Effective mass along ∇x from the ground state's density, in a face-centred cubic lattice with space group Fd3̄m

In the infinite continuum, H = −∇² + (∇²√ρ)/√ρ has ground state √ρ, where

ρ = 1 + 0.08 C₁
C₁ = cos(3x + y + z) + cos(3x + y − z) + cos(3x − y + z) − cos(3x − y − z) + cyclic

For small k along ∇x the lowest band is φ|k|². Bound φ = m/m*, which is also a mean-field condensate's superfluid fraction at this density. “+ cyclic” adds the two images, under x → y → z → x, of all the terms before it in its sum.

Bounds are rounded outwards (lower ones down, upper ones up). Percentages come from the printed numbers.

For periodic u, the state √ρ exp(iκ(x + u)) has energy κ²J, where J = ⟨ρ|∇(x + u)|²⟩ is a mean over the cell. The best u is exact to order κ², so φ = min J. Subdividing the cell proves 0.32 ≤ ρ ≤ 1.68, so φ ≥ 0.32. By Cauchy–Schwarz, any conserved current also gives a lower bound. A uniform one gives φ ≥ 1/⟨1/ρ⟩ ≥ 0.95, and straight streamlines (Leggett) the mean of each line's harmonic mean, φ ≥ 0.95. At fixed x, ρ averages to 1, so no u(x) improves on φ ≤ 1.

Any u has a residual r = ∇·ρ∇(x + u), and correcting it would lower J by exactly ⟨r (−∇·ρ∇)⁻¹ r⟩. Replacing ρ there by its extremes puts the minimum between J − R/0.32 and J − R/1.68, where R = ⟨r (−∇²)⁻¹ r⟩. These 13 waves are needed, with −∇²f = tf:

wave | t | mean square
f₁ = sin(3x + y) cos z + cos(3x − y) sin z | 11 | 1/2
f₂ = sin(x + 3y) cos z − cos(x − 3y) sin z + cos(x + y) sin 3z + sin(x − y) cos 3z | 11 | 1
f₃ = cos 2x sin 2y + cos 2x sin 2z | 8 | 1/2
f₄ = sin 2x cos 2y cos 2z | 12 | 1/8
f₅ = sin 4x sin 2y sin 2z | 24 | 1/8
f₆ = cos 2x cos 4y sin 2z + cos 2x sin 2y cos 4z | 24 | 1/4
f₇ = sin 4x cos 4y + sin 4x cos 4z | 32 | 1/2
f₈ = cos 4x sin 4y cos 2z + cos 4x cos 2y sin 4z | 36 | 1/4
f₉ = sin 2x sin 4y sin 4z | 36 | 1/8
f₁₀ = cos 6x sin 2y + cos 6x sin 2z | 40 | 1/2
f₁₁ = cos 2x sin 6y + cos 2x sin 6z | 40 | 1/2
f₁₂ = sin 6x cos 2y cos 2z | 44 | 1/8
f₁₃ = sin 2x cos 6y cos 2z + sin 2x cos 2y cos 6z | 44 | 1/4

∇x·∇C₁ = −6 f₁ − 2 f₂. So u = 0 has r = −0.48 f₁ − 0.16 f₂ and R = 0.48²×(1/2)/11 + 0.16²×1/11 ≈ 0.01280, giving 0.960 ≤ φ ≤ 0.993. Next vary u in f₁ and f₂.

−∇·(C₁∇f₁) = −4 f₃ + 12 f₄ − 24 f₅ + 12 f₆ + 16 f₇ + 18 f₈ + 20 f₁₀ + 22 f₁₂
−∇·(C₁∇f₂) = −24 f₅ + 12 f₆ + 16 f₇ + 18 f₈ − 36 f₉ + 20 f₁₁ + 22 f₁₃

With coefficients c₁ and c₂, J = 1 + 0.48 c₁ + 0.32 c₂ + 5.5 c₁² + 11 c₂². Near its minimum, u = −0.044 f₁ − 0.015 f₂ has J ≈ 0.987203 and
r = 0.004 f₁ + 0.005 f₂ − 0.01408 f₃ + 0.04224 f₄ − 0.11328 f₅ + 0.05664 f₆ + 0.07552 f₇ + 0.08496 f₈ − 0.0432 f₉ + 0.0704 f₁₀ + 0.024 f₁₁ + 0.07744 f₁₂ + 0.0264 f₁₃.
Then R ≈ 0.000370 (its largest parts being 24% from f₇, 18% from f₅ and 17% from f₁₀), so 0.98604 ≤ φ ≤ 0.98699. The best u has the symmetry of ∇x·∇ρ, and all such waves up to a cutoff give:

symmetrized waves in u | J ≤ | φ ≥ | φ ≤ | width/(1 − φ) | time
4 with t ≤ 11 | 0.98719 | 0.98610 | 0.98699 | 6.7% | 1 ms
9 with t ≤ 20 | 0.98717 | 0.98614 | 0.98698 | 6.4% | 0.9 ms
20 with t ≤ 36 | 0.98693 | 0.98659 | 0.98686 | 2.0% | 1 ms
46 with t ≤ 68 | 0.986809 | 0.986789 | 0.986805 | 0.12% | 1 ms
102 with t ≤ 120 | 0.98680120 | 0.98680039 | 0.98680105 | 0.0050% | 2 ms
228 with t ≤ 211 | 0.98680089 | 0.98680085 | 0.98680088 | 0.00023% | 9 ms

So 1.01337566 ≤ m*/m ≤ 1.01337570. Second order in ρ − 1 gives 1 − 0.01280, which is provably too high, by about 3.0% of 1 − φ.

Changing the modulation gives:

ρ | second order | certified φ
1 + 0.04 C₁ | 0.9968 | [0.9967, 0.9968]